Casimir inequalities for a spin-1 Heisenberg strip with two sites, three triangles and one square per cell

Each cell n ∈ ℤ has spins aₙ and bₙ of length 1 (ħ = 1), and

H = Σₙ [2 (aₙ·bₙ + bₙ·aₙ₊₁ + aₙ·aₙ₊₁ + aₙ·aₙ₊₂) + bₙ·bₙ₊₁].

Bound the ground-state energy per cell, e, in exact rationals by adding angular momenta.

Bounds and percentage ranges are rounded outwards (lower ends down, upper ends up), but a fraction's decimal after ≈ is rounded to the nearest. The gap and percentages come from the printed bounds.

Averaged over n, let x = ⟨aₙ·bₙ + bₙ·aₙ₊₁⟩/2, y = ⟨aₙ·aₙ₊₁⟩, z = ⟨aₙ·aₙ₊₂⟩ and u = ⟨bₙ·bₙ₊₁⟩, so that e = 4x + 2y + 2z + u. A block here is two groups of spins, with one coupling inside each and one between them. The pairs in a group of total length A add up to [A(A + 1) − Σs(s + 1)]/2, and groups of lengths A ≥ B have a scalar product in [−B(A + 1), AB]. A block's lowest level, averaged over its images under the lattice's symmetries, is a linear inequality on the means, and a linear program combines these.

Single bonds give x ≥ −2, y ≥ −2, z ≥ −2 and u ≥ −2, so e ≥ −8 − 4 − 4 − 2 = −18.

Blocks of three spins:
- With b₁ + b₂ of length 0, 1 or 2, 2 a₂·(b₁ + b₂) + b₁·b₂ is at least 0 − 2 = −2, −4 − 1 = −5 or −6 + 1 = −5, so 4x + u ≥ −5 (the last optimum had −10).
- With a₁ + a₃ of length 0, 1 or 2, a₂·(a₁ + a₃) + 2 a₁·a₃ is at least 0 − 4 = −4, −2 − 2 = −4 or −3 + 2 = −1, so y + z ≥ −2 (was −4).
Then e = (4x + u) + 2(y + z) ≥ −5 − 4 = −9. An optimal point is x = −1, y = −1, z = −1, u = −1.

Blocks of up to four spins:
- With a₁ + a₂ of length 0, 1 or 2, 2 (a₁ + a₂)·(b₁ + a₃) + 3 a₁·a₂ is at least 0 − 6 = −6, −6 − 3 = −9 or −12 + 3 = −9, so 4x + 5y + 2z ≥ −9 (was −11).
- With b₁ + a₂ of length 0, 1 or 2, 2 (a₁ + b₂)·(b₁ + a₂) + 3 b₁·a₂ is at least 0 − 6 = −6, −6 − 3 = −9 or −12 + 3 = −9, so 7x + 2y + 2u ≥ −9 (was −11).
- With a₂ + a₃ of length 0, 1 or 2, 2 (a₁ + a₄)·(a₂ + a₃) + 3 a₂·a₃ is at least 0 − 6 = −6, −6 − 3 = −9 or −12 + 3 = −9, so 7y + 4z ≥ −9 (was −11).
- a₃·(a₁ + a₅) ≥ −1×(2 + 1), so z ≥ −3/2.
Then e = (1/8)(4x + 5y + 2z) + (1/2)(7x + 2y + 2u) + (3/56)(7y + 4z) + (43/28)z ≥ −9/8 − 9/2 − 27/56 − 129/56 = −471/56 ≈ −8.4107. An optimal point is x = −27/28, y = −3/7, z = −3/2, u = −39/56.

Blocks of five spins:
- With a₂ + a₃ of length 0, 1 or 2, (a₂ + a₃)·(a₁ + b₂ + a₄) + 2 a₂·a₃ is at least 0 − 4 = −4, −4 − 2 = −6 or −8 + 2 = −6, so x + 2y + z ≥ −3 (was −93/28).
Then e = (1/2)(x + 2y + z) + (1/2)(7x + 2y + 2u) + (3/2)z ≥ −3/2 − 9/2 − 9/4 = −33/4 = −8.25. An optimal point is x = −7/8, y = −5/16, z = −3/2, u = −9/8. Such blocks of six gain nothing in x, y, z and u alone.

Bring in the uncoupled p = ⟨aₙ·bₙ₊₁ + bₙ·aₙ₊₂⟩/2 and q = ⟨aₙ·bₙ₊₂ + bₙ·aₙ₊₃⟩/2, which must cancel in the end:
- With a₁ + a₂ + b₂ + b₃ of length 0, 1, 2, 3 or 4, 3 a₃·(a₁ + a₂ + b₂ + b₃) + a₁·a₂ + a₁·b₂ + a₁·b₃ + a₂·b₂ + a₂·b₃ + b₂·b₃ is at least −4, −9, −10, −10 or −9, so 7x + 4y + 3z + u + 2p + q ≥ −10.
- With a₂ + a₄ of length 0, 1 or 2, (a₂ + a₄)·(b₁ + a₃ + b₄) + 4 a₂·a₄ is at least 0 − 8 = −8, −4 − 4 = −8 or −8 + 4 = −4, so x + y + 2z + q ≥ −4.
- With a₁ + b₂ + b₃ of length 0, 1, 2 or 3, 3 a₃·(a₁ + b₂ + b₃) + a₁·b₂ + a₁·b₃ + b₂·b₃ is at least 0 − 3 = −3, −6 − 2 = −8, −9 + 0 = −9 or −12 + 3 = −9, so 6x + 3z + u + p + q ≥ −9.
- With b₂ + b₃ of length 0, 1 or 2, −2 a₁·(b₂ + b₃) + b₂·b₃ is at least 0 − 2 = −2, −2 − 1 = −3 or −4 + 1 = −3, so u − 2p − 2q ≥ −3.
- With b₂ + b₃ of length 0, 1 or 2, −a₁·(b₂ + b₃) + b₂·b₃ is at least 0 − 2 = −2, −1 − 1 = −2 or −2 + 1 = −1, so u − p − q ≥ −2.
- a₁·b₂ ≤ 1×1, so p ≤ 1.
Then e = (6/13)(7x + 4y + 3z + u + 2p + q) + (2/13)(x + y + 2z + q) + (4/39)(6x + 3z + u + p + q) + (11/39)(u − 2p − 2q) + (2/13)(u − p − q) − (4/13)p ≥ −60/13 − 8/13 − 12/13 − 11/13 − 4/13 − 4/13 = −99/13 ≈ −7.6154. An optimal point is x = −10/13, y = −4/13, z = −19/13, u = −1, p = 1, q = 0.

Bring in the uncoupled r = ⟨aₙ·aₙ₊₃⟩ and t = ⟨aₙ·aₙ₊₄⟩, which must cancel in the end:
- Of the 12 choices of length for a₁ + b₂ + a₄ and b₁ + a₂, 3 (b₁ + a₂)·(a₁ + b₂ + a₄) + a₁·b₂ + a₁·a₄ + b₂·a₄ + 6 b₁·a₂ is least at (0, 0), (2, 1), (3, 1) and (3, 2), the first giving 0 − 3 − 12 = −15, so 12x + 3y + 3z + 3u + 2p + 3q + r ≥ −15.
- With a₁ + b₁ + b₂ + a₃ + a₄ of length 0, 1, 2, 3, 4 or 5, 3 a₂·(a₁ + b₁ + b₂ + a₃ + a₄) + a₁·b₁ + a₁·b₂ + a₁·a₃ + a₁·a₄ + b₁·b₂ + b₁·a₃ + b₁·a₄ + b₂·a₃ + b₂·a₄ + a₃·a₄ is at least −5, −10, −11, −11, −10 or −8, so 8x + 7y + 4z + u + 3p + q + r ≥ −11.
- With a₁ + b₂ + b₃ + a₅ of length 0, 1, 2, 3 or 4, 3 a₃·(a₁ + b₂ + b₃ + a₅) + a₁·b₂ + a₁·b₃ + a₁·a₅ + b₂·b₃ + b₂·a₅ + b₃·a₅ is at least −4, −9, −10, −10 or −9, so 6x + 6z + u + 2p + 2q + t ≥ −10.
- With a₁ + b₂ + b₃ + a₅ of length 0, 1, 2, 3 or 4, 4 a₃·(a₁ + b₂ + b₃ + a₅) + a₁·b₂ + a₁·b₃ + a₁·a₅ + b₂·b₃ + b₂·a₅ + b₃·a₅ is at least −4, −11, −13, −14 or −14, so 8x + 8z + u + 2p + 2q + t ≥ −14.
- With a₁ + b₁ + b₂ of length 0, 1, 2 or 3, −2 a₄·(a₁ + b₁ + b₂) + a₁·b₁ + a₁·b₂ + b₁·b₂ is at least 0 − 3 = −3, −2 − 2 = −4, −4 + 0 = −4 or −6 + 3 = −3, so x + u − p − 2q − 2r ≥ −4.
- With a₁ + a₅ and b₂ + b₃ of lengths (0, 0), (0, 1), (0, 2), (1, 0), (1, 1), (1, 2), (2, 0), (2, 1) or (2, 2), −3 (a₁ + a₅)·(b₂ + b₃) + a₁·a₅ + 3 b₂·b₃ is at least −8, −5, 1, −7, −7, −4, −5, −8 or −8, so 3u − 6p − 6q + t ≥ −8.
- With b₂ + a₅ of length 0, 1 or 2, −2 a₁·(b₂ + a₅) + b₂·a₅ is at least 0 − 2 = −2, −2 − 1 = −3 or −4 + 1 = −3, so −2p + q − 2t ≥ −3.
- With a₁ + a₄ of length 0, 1 or 2, −2 b₂·(a₁ + a₄) + a₁·a₄ is at least 0 − 2 = −2, −2 − 1 = −3 or −4 + 1 = −3, so −4p + r ≥ −3.
Then e = (34/387)(12x + 3y + 3z + 3u + 2p + 3q + r) + (32/129)(8x + 7y + 4z + u + 3p + q + r) + (2/129)(6x + 6z + u + 2p + 2q + t) + (7/86)(8x + 8z + u + 2p + 2q + t) + (28/129)(x + u − p − 2q − 2r) + (5/86)(3u − 6p − 6q + t) + (10/129)(−2p + q − 2t) + (38/387)(−4p + r) ≥ −170/129 − 352/129 − 20/129 − 49/43 − 112/129 − 20/43 − 10/43 − 38/129 = −929/129 ≈ −7.2016. An optimal point is x = −1487/1548, y = −367/1548, z = −1609/1548, u = −104/129, p = 1357/1548, q = 133/774, r = 196/387, t = 61/86.

All two-group blocks of up to six among nine consecutive spins (ordered a₁, b₁, a₂, …), with 12 unknowns, give e ≥ −7.1211 from 10 inequalities, a separate certificate that is not printed. The uncoupled p, q, r and t were picked with hindsight, by trying subsets of the means in this program's certificate.

From above, take products of blocks in which two groups at full length are coupled to their least total spin. The projection theorem gives the moments, and a bond between blocks has their product. Periods of 1, 2, 3 and 4 cells were searched.
- Single spins, repeated every four cells: point a₁, a₂, b₂, b₃, b₄ up and b₁, a₃, a₄ down. Then x = (−6×1 + 2×1)/8 = −1/2, y = (2×1 − 2×1)/4 = 0, z = −1 and u = (−2×1 + 2×1)/4 = 0, so e ≤ −4.
- Pairs: nothing lower was found.
- Up to four spins, repeated every four cells: couple a₁ + b₂ (spin 2) with b₁ + a₃ (spin 2) to a singlet, so that, for example, ⟨a₁·b₁⟩ = −3/2; couple a₂ + b₃ + b₄ (spin 3) with a₄ to total spin 2, pointing up, so that, for example, ⟨a₂·a₄⟩ = −4/3, ⟨aᶻ₂⟩ = 8/9 and ⟨aᶻ₄⟩ = −2/3. Then x = (−2×3/2 + 4×0 − 2×4/3)/8 = −17/24, y = 0, z = (−3/2 − 4/3 + 0 − 16/27)/4 = −185/216 and u = (−3/2 + 2×0 + 1)/4 = −1/8, so e ≤ −1009/216 ≈ −4.6713.

Numerically, locally translation-invariant density matrices on 7 spins certify e ≥ −6.908 (1 s for the best cluster tried), and a matrix-product state of bond dimension 32 certifies e ≤ −6.177 (1 s). The gap between the rational bounds −7.1211 (from all two-group blocks) and −1009/216 is 2.45, about 40% of |e| ≈ 6.177. By the numerical bounds, the rational lower bound's own error is 8 to 39% of that gap.

The matrix-product state has x = −0.8623, y = −0.2137, z = −1.0021, u = −0.2968, p = 0.7823, q = 0.2772, r = 0.3640 and t = 0.5286 (uncertified). Its excess over −929/129, which includes its own error, is the sum of each inequality's slack times its multiplier:

inequality | slack | multiplier | product
12x + 3y + 3z + 3u + 2p + 3q + r ≥ −15 | 2.8748 | 34/387 | 0.2526
8x + 7y + 4z + u + 3p + q + r ≥ −11 | 1.2886 | 32/129 | 0.3197
6x + 6z + u + 2p + 2q + t ≥ −10 | 1.1644 | 2/129 | 0.0181
8x + 8z + u + 2p + 2q + t ≥ −14 | 1.4356 | 7/86 | 0.1169
x + u − p − 2q − 2r ≥ −4 | 0.7762 | 28/129 | 0.1685
3u − 6p − 6q + t ≥ −8 | 1.2812 | 5/86 | 0.0745
−2p + q − 2t ≥ −3 | 0.6554 | 10/129 | 0.0508
−4p + r ≥ −3 | 0.2348 | 38/387 | 0.0231

These products, from the rounded means, add up to 1.0242.

With coupling J on the u bonds, e = 4x + 2y + 2z + Ju. Keep to coupled pairs. Other blocks then matter too:
- With a₁ + a₂ of length 0, 1 or 2, 2 b₁·(a₁ + a₂) + a₁·a₂ is at least 0 − 2 = −2, −4 − 1 = −5 or −6 + 1 = −5, so 4x + y ≥ −5.
- a₃·(a₁ + b₂ + b₃ + a₅) ≥ −1×(4 + 1), so x + z ≥ −5/2.
- With b₁ + a₂ of length 0, 1 or 2, (a₁ + b₂)·(b₁ + a₂) + 3 b₁·a₂ is at least 0 − 6 = −6, −3 − 3 = −6 or −6 + 3 = −3, so 5x + y + u ≥ −6.
- With b₁ + b₂ of length 0, 1 or 2, a₂·(b₁ + b₂) + 2 b₁·b₂ is at least 0 − 4 = −4, −2 − 2 = −4 or −3 + 2 = −1, so x + u ≥ −2.
- b₂·(b₁ + b₃) ≥ −1×(2 + 1), so u ≥ −3/2.

J | optimal x, y, z, u | e ≥
0 to 2/5 | −19/16, −1/4, −21/16, 3/16 | −63/8 + (3/16)J
2/5 to 1 | −1, −1/4, −3/2, −3/4 | −15/2 − (3/4)J
1 to 3 | −7/8, −5/16, −3/2, −9/8 | −57/8 − (9/8)J
3 to 4 | −9/14, −3/7, −3/2, −19/14 | −45/7 − (19/14)J
4 to 8 | −1/2, −3/7, −3/2, −3/2 | −41/7 − (3/2)J